Two electrons in a plane and a fixed charge of −1 in a cavity of radius 1.5: a lower bound from the local energy, built term by term

Electrons 1 and 2 move in the xy plane around a fixed centre of charge −1. Their distances from it are a and b, and from each other u, and ∇ acts on the coordinates of both. A hard wall confines them to a ≤ 1.5 and b ≤ 1.5. E is the ground-state energy. In atomic units
  H = −∇²/2 + V, with V = 1/a + 1/b + 1/u.
A large variational calculation gives E ≈ 7.70495 (computed). The task is to prove a lower bound without a basis set.

The configurations are |a − b| ≤ u ≤ a + b, with a ≤ 1.5 and b ≤ 1.5. The cosines of the triangle's angles at 1, 2 and the centre are c₁ = (a² + u² − b²)/(2au), c₂ = (b² + u² − a²)/(2bu) and c = (a² + b² − u²)/(2ab). The lowest state is unique and has no nodes, so it is a function of a, b and u that is symmetric in a and b. With Δ = ∇²,
  |∇a|² = 1, |∇b|² = 1, |∇u|² = 2, ∇a·∇b = 0, ∇a·∇u = c₁, ∇b·∇u = c₂, Δa = 1/a, Δb = 1/b, Δu = 2/u.

The local energy of φ = exp(−S) is
  W = Hφ/φ = V + ΔS/2 − |∇S|²/2.
For any state ψ of this form, integration by parts gives ⟨ψ|H − W|ψ⟩ = ∫|∇ψ − ψ∇φ/φ|²/2 ≥ 0, so E ≥ inf W (Barta's inequality). Here S must be finite inside the region. It may have cusps, but no kink across a surface, which would add a delta function to W. W is concave in the coefficients of S, so optimizing them is a convex problem with one constraint for each configuration, and only a few constraints are active. Adding a multiple of f to S changes W at the rate Δf/2 − ∇S·∇f. It can raise the best bound by at most its coefficient times the sum of these rates, weighted by the active constraints' Lagrange multipliers. Limits are for ε → 0⁺. Where W diverges, the constraint is that its leading coefficient is not negative, and the rates are those of that coefficient. The rates use the printed coefficients. Multipliers and optimized values are only computed. The multipliers add up to 1, apart from those where W diverges, and negligible ones are left out. “Proved” means that W ≥ the bound, with its denominators cleared, was verified rigorously for all configurations by Bernstein subdivision. Proved bounds are rounded down, and the gaps and their percentages come from the bounds and E as printed.

Start with S = α(a + b) + βu + γ(ln(2.25 − a²) + ln(2.25 − b²)), for which
  W = (α + 2)/(2a) + (α + 2)/(2b) + (β + 1)/u − β² − 2γ/(2.25 − a²) − 2γa²/(2.25 − a²)² − 2γ/(2.25 − b²) − 2γb²/(2.25 − b²)² − (α − 2γa/(2.25 − a²))²/2 − (α − 2γb/(2.25 − b²))²/2 − βc₁(α − 2γa/(2.25 − a²)) − βc₂(α − 2γb/(2.25 − b²)).
With γ = −1, β = −0.3 and α = −0.06, E ≥ 5.92 is proved, which leaves a gap of 1.8 to the computed E.
At the optimum, the active constraints are:
  (1) a = 0.79, b = 0.79, u = 1.28 (108° apart as seen from the centre): multiplier 1
  (2) a = 1.5 − ε, b = 0.5 − ε, u = 1 (electron 1 at the wall, in line on the same side of the centre): ε²W → −γ²/2 − γ/2, multiplier 4.3
Constraint (1) lies on a = b, where
  W = −β²(4b² − u²)/(4b²) + (α + 2)/b + (β + 1)/u − 16γ/(9 − 4b²) − 64γb²/(9 − 4b²)² − (α + 0.5βu/b − 8γb/(9 − 4b²))².

Each new term comes from a scan of simple ones, with constants sized from the variational wave function. Every candidate in turn is added, with all the coefficients roughly optimized, and one is picked by how much of the gap it closes, with a penalty for a long Δf. The other candidates shown are sampled afterwards, favouring those that gain, but leaving out any that beat it or nearly tie. Pairs of the candidates shown are tried too, though some may be skipped. A pair is kept only if it looks clearly better than those tried that include the term picked and have no tiny coefficient. The search also tries dropping a term that it added earlier, or changing any constant in it. These tries are reported only when they are adopted.

Round 1. About 110 candidates are tried for a term δf, including these:
  f = ln(3 + a − b + u) + ln(3 − a + b + u), Δf = 1/(a(3 + a − b + u)) − 1/(b(3 + a − b + u)) + 2/(u(3 + a − b + u)) − 2(2 + c₁ − c₂)/(3 + a − b + u)² − 1/(a(3 − a + b + u)) + 1/(b(3 − a + b + u)) + 2/(u(3 − a + b + u)) − 2(2 − c₁ + c₂)/(3 − a + b + u)².
  f = ln(5 + a² + b²), Δf = 8/(5 + a² + b²) − 4a²/(5 + a² + b²)² − 4b²/(5 + a² + b²)².
  f = ln(1 + (a − u)²) + ln(1 + (b − u)²).
  f = u², Δf = 8.
  f = u²/(a + b), Δf = 8/(a + b) − u²/(a(a + b)²) − u²/(b(a + b)²) − 4u(c₁ + c₂)/(a + b)² + 4u²/(a + b)³.
  f = a²u + b²u, Δf = 2a²/u + 2b²/u + 8u + 4ac₁ + 4bc₂.
With all the coefficients optimized again:
  f | rates at (1), (2) | weighted sum | best δ | bound
  ln(3 + a − b + u) + ln(3 − a + b + u) | −0.26, 0 | −0.26 | −6.0 | 6.63
  ln(5 + a² + b²) | 0.24, 0 | 0.24 | 4.9 | 7.07
  ln(1 + (a − u)²) + ln(1 + (b − u)²) | 1.3, 0 | 1.3 | 0.058 | 5.99
  u² | 1.8, 0 | 1.8 | 0.31 | 6.28
  u²/(a + b) | 0.33, 0 | 0.33 | 0.097 | 5.96
  a²u + b²u | 4.9, 0 | 4.9 | 0.11 | 6.44
Keep ln(5 + a² + b²), so that S = α(a + b) + βu + γ(ln(2.25 − a²) + ln(2.25 − b²)) + δ ln(5 + a² + b²).
With δ = 5, γ = −1, β = −0.44 and α = −1.33, E ≥ 7.06 is proved, which leaves a gap of 0.64.
At the optimum, the active constraints are:
  (1) a = 1.067, b = 0.386, u = 1.453 (in line on opposite sides of the centre): multiplier 0.6
  (2) a = 0.91, b = 0.91, u = 0.95 (63° apart as seen from the centre): multiplier 0.4
  (3) a = 1.5 − ε, b = 0.5 − ε, u = 1 (electron 1 at the wall, in line on the same side of the centre): ε²W → −γ²/2 − γ/2, multiplier 3.1

Round 2. About 110 candidates are tried for a term ηf, including these:
  f = au + bu, Δf = 2a/u + u/a + 2b/u + u/b + 2c₁ + 2c₂.
  f = (a − b)²/(5 + a + b)³, Δf = 2(a − b)/(a(5 + a + b)³) − 2(a − b)/(b(5 + a + b)³) + 4/(5 + a + b)³ − 3(a − b)²/(a(5 + a + b)⁴) − 3(a − b)²/(b(5 + a + b)⁴) + 24(a − b)²/(5 + a + b)⁵.
  f = 1/(5 + a + b), Δf = −1/(a(5 + a + b)²) − 1/(b(5 + a + b)²) + 4/(5 + a + b)³.
  f = (a² − b²)²/(0.5 + u), Δf = 8a²/(0.5 + u) + 8b²/(0.5 + u) − 2(a² − b²)²/(u(0.5 + u)²) − 8ac₁(a² − b²)/(0.5 + u)² + 8bc₂(a² − b²)/(0.5 + u)² + 4(a² − b²)²/(0.5 + u)³.
  f = u².
With all the coefficients optimized again:
  f | rates at (1), (2), (3) | weighted sum | best η | bound
  au + bu | 2.5, 1.0, 0 | 1.9 | 0.16 | 7.34
  (a − b)²/(5 + a + b)³ | −0.010, 0.0063, 0 | −0.0035 | −38 | 7.18
  1/(5 + a + b) | −0.0095, 0.029, 0 | 0.0059 | 29 | 7.22
  (a² − b²)²/(0.5 + u) | −2.3, 4.6, 0 | 0.46 | 0.036 | 7.09
  u² | 0.92, 3.1, 0 | 1.8 | 0.18 | 7.31
Keep au + bu, so that S = α(a + b) + βu + γ(ln(2.25 − a²) + ln(2.25 − b²)) + δ ln(5 + a² + b²) + η(au + bu).
With η = 0.16, δ = 5, γ = −1, β = −0.63 and α = −1.55, E ≥ 7.33 is proved, which leaves a gap of 0.37.
At the optimum, the active constraints are:
  (1) a = 0.966, b = 0.952, u = 1.332 (88° apart as seen from the centre): multiplier 0.5
  (2) a = 1.116, b = 0.52, u = 1.354 (106° apart as seen from the centre): multiplier 0.33
  (3) a = 0.29, b = 0.29, u = 0.58 (in line on opposite sides of the centre): multiplier 0.17
  (4) a = 1.5 − ε, b = 0.5 − ε, u = 1 (electron 1 at the wall, in line on the same side of the centre): ε²W → −γ²/2 − γ/2, multiplier 2.7
Constraint (3) lies on a = b, u = 2b, where
  W = (2α + β + 5)/(2b) + 5η + 4δ/(5 + 2b²) − 4δb²/(5 + 2b²)² − 16γ/(9 − 4b²) − 64γb²/(9 − 4b²)² − (α + β + 4ηb + 2δb/(5 + 2b²) − 8γb/(9 − 4b²))².

Round 3. About 100 candidates are tried for a term ζf, including these:
  f = ab/(2 + a + b)², Δf = a/(b(2 + a + b)²) + b/(a(2 + a + b)²) − 6a/(2 + a + b)³ − 6b/(2 + a + b)³ + 12ab/(2 + a + b)⁴.
  f = b/(0.5 + a + u) + a/(0.5 + b + u).
  f = u²/(0.5 + a + b), Δf = 8/(0.5 + a + b) − u²/(a(0.5 + a + b)²) − u²/(b(0.5 + a + b)²) − 4u(c₁ + c₂)/(0.5 + a + b)² + 4u²/(0.5 + a + b)³.
  f = ab/(0.5 + a + b)², Δf = a/(b(0.5 + a + b)²) + b/(a(0.5 + a + b)²) − 6a/(0.5 + a + b)³ − 6b/(0.5 + a + b)³ + 12ab/(0.5 + a + b)⁴.
  f = ln(10 + a² + u²) + ln(10 + b² + u²), Δf = 12/(10 + a² + u²) − 4a²/(10 + a² + u²)² − 8u²/(10 + a² + u²)² − 8auc₁/(10 + a² + u²)² + 12/(10 + b² + u²) − 4b²/(10 + b² + u²)² − 8u²/(10 + b² + u²)² − 8buc₂/(10 + b² + u²)².
  f = ln(0.5 + a² + b²), Δf = 8/(0.5 + a² + b²) − 4a²/(0.5 + a² + b²)² − 4b²/(0.5 + a² + b²)².
  f = (a − u)/(2 + a + u) + (b − u)/(2 + b + u).
With all the coefficients optimized again:
  f | rates at (1), (2), (3), (4) | weighted sum | best ζ | bound
  ab/(2 + a + b)² | −0.089, −0.0036, 0.14, 0 | −0.022 | −4.6 | 7.41
  b/(0.5 + a + u) + a/(0.5 + b + u) | 0.022, −0.035, 2.1, 0 | 0.36 | 0.40 | 7.44
  u²/(0.5 + a + b) | 0.14, −0.54, 3.1, 0 | 0.42 | 0.16 | 7.38
  ab/(0.5 + a + b)² | −0.16, −0.0091, 0.12, 0 | −0.063 | −0.99 | 7.40
  ln(10 + a² + u²) + ln(10 + b² + u²) | −0.21, −0.29, 1.8, 0 | 0.11 | 0.59 | 7.38
  ln(0.5 + a² + b²) | −1.1, −1.1, 7.3, 0 | 0.33 | 0.15 | 7.37
  (a − u)/(2 + a + u) + (b − u)/(2 + b + u) | −0.022, 0.38, −0.20, 0 | 0.080 | 0.67 | 7.38
Keep b/(0.5 + a + u) + a/(0.5 + b + u), so that S = α(a + b) + βu + γ(ln(2.25 − a²) + ln(2.25 − b²)) + δ ln(5 + a² + b²) + η(au + bu) + ζ(b/(0.5 + a + u) + a/(0.5 + b + u)).
With ζ = 0.4, η = 0.23, δ = 4.8, γ = −1, β = −0.75 and α = −1.65, E ≥ 7.42 is proved, which leaves a gap of 0.28.
At the optimum, the active constraints are:
  (1) a = 1.046, b = 0.486, u = 1.023 (74° apart as seen from the centre): multiplier 0.86
  (2) a = 1.16, b = 1.16, u = 2.32 (in line on opposite sides of the centre): multiplier 0.08
  (3) a = 0.32, b = 0.32, u = 0.64 (in line on opposite sides of the centre): multiplier 0.06
  (4) a = 1.5 − ε, b = 0.5 − ε, u = 1 (electron 1 at the wall, in line on the same side of the centre): ε²W → −γ²/2 − γ/2, multiplier 2.5
  (5) a = 0.3, b = 0.3, u = ε (electrons 1 and 2 together): εW → β − 15ζ/16 + 3η/5 + 1, multiplier 0.047

Round 4. Try other constants in the term ln(5 + a² + b²), written as ln(k + a² + b²):
  k = 1: 7.066
  k = 2: 7.262
  k = 10: 7.497
  k = 30: 7.487
Keep k = 10, so that S = α(a + b) + βu + γ(ln(2.25 − a²) + ln(2.25 − b²)) + δ ln(10 + a² + b²) + η(au + bu) + ζ(b/(0.5 + a + u) + a/(0.5 + b + u)).
With ζ = 0.5, η = 0.166, δ = 8.4, γ = −1, β = −0.63 and α = −1.553, E ≥ 7.49 is proved, which leaves a gap of 0.21.

So far, S = −1.553(a + b) − 0.63u − (ln(2.25 − a²) + ln(2.25 − b²)) + 8.4 ln(10 + a² + b²) + 0.166(au + bu) + 0.5(b/(0.5 + a + u) + a/(0.5 + b + u))
gives E ≥ 7.49. The gap is 12% of the first one. Optimized, all the terms give 7.50, and leaving out one that was added earlier would give:
  without ln(10 + a² + b²): 6.57
  without au + bu: 7.20

The search went further. Those steps are left out, as each gained little or was not proved, but they did lead to a better bound. The best one proved is E ≥ 7.508, which leaves a gap of 0.20, and comes from
  S = −1.303(a + b) − 0.37u − (ln(2.25 − a²) + ln(2.25 − b²)) + 7.8 ln(10 + a² + b²) + 0.116(au + bu) + 0.09(b/(0.5 + a + u) + a/(0.5 + b + u)) − 0.3(ln(1 + a − b + u) + ln(1 − a + b + u)).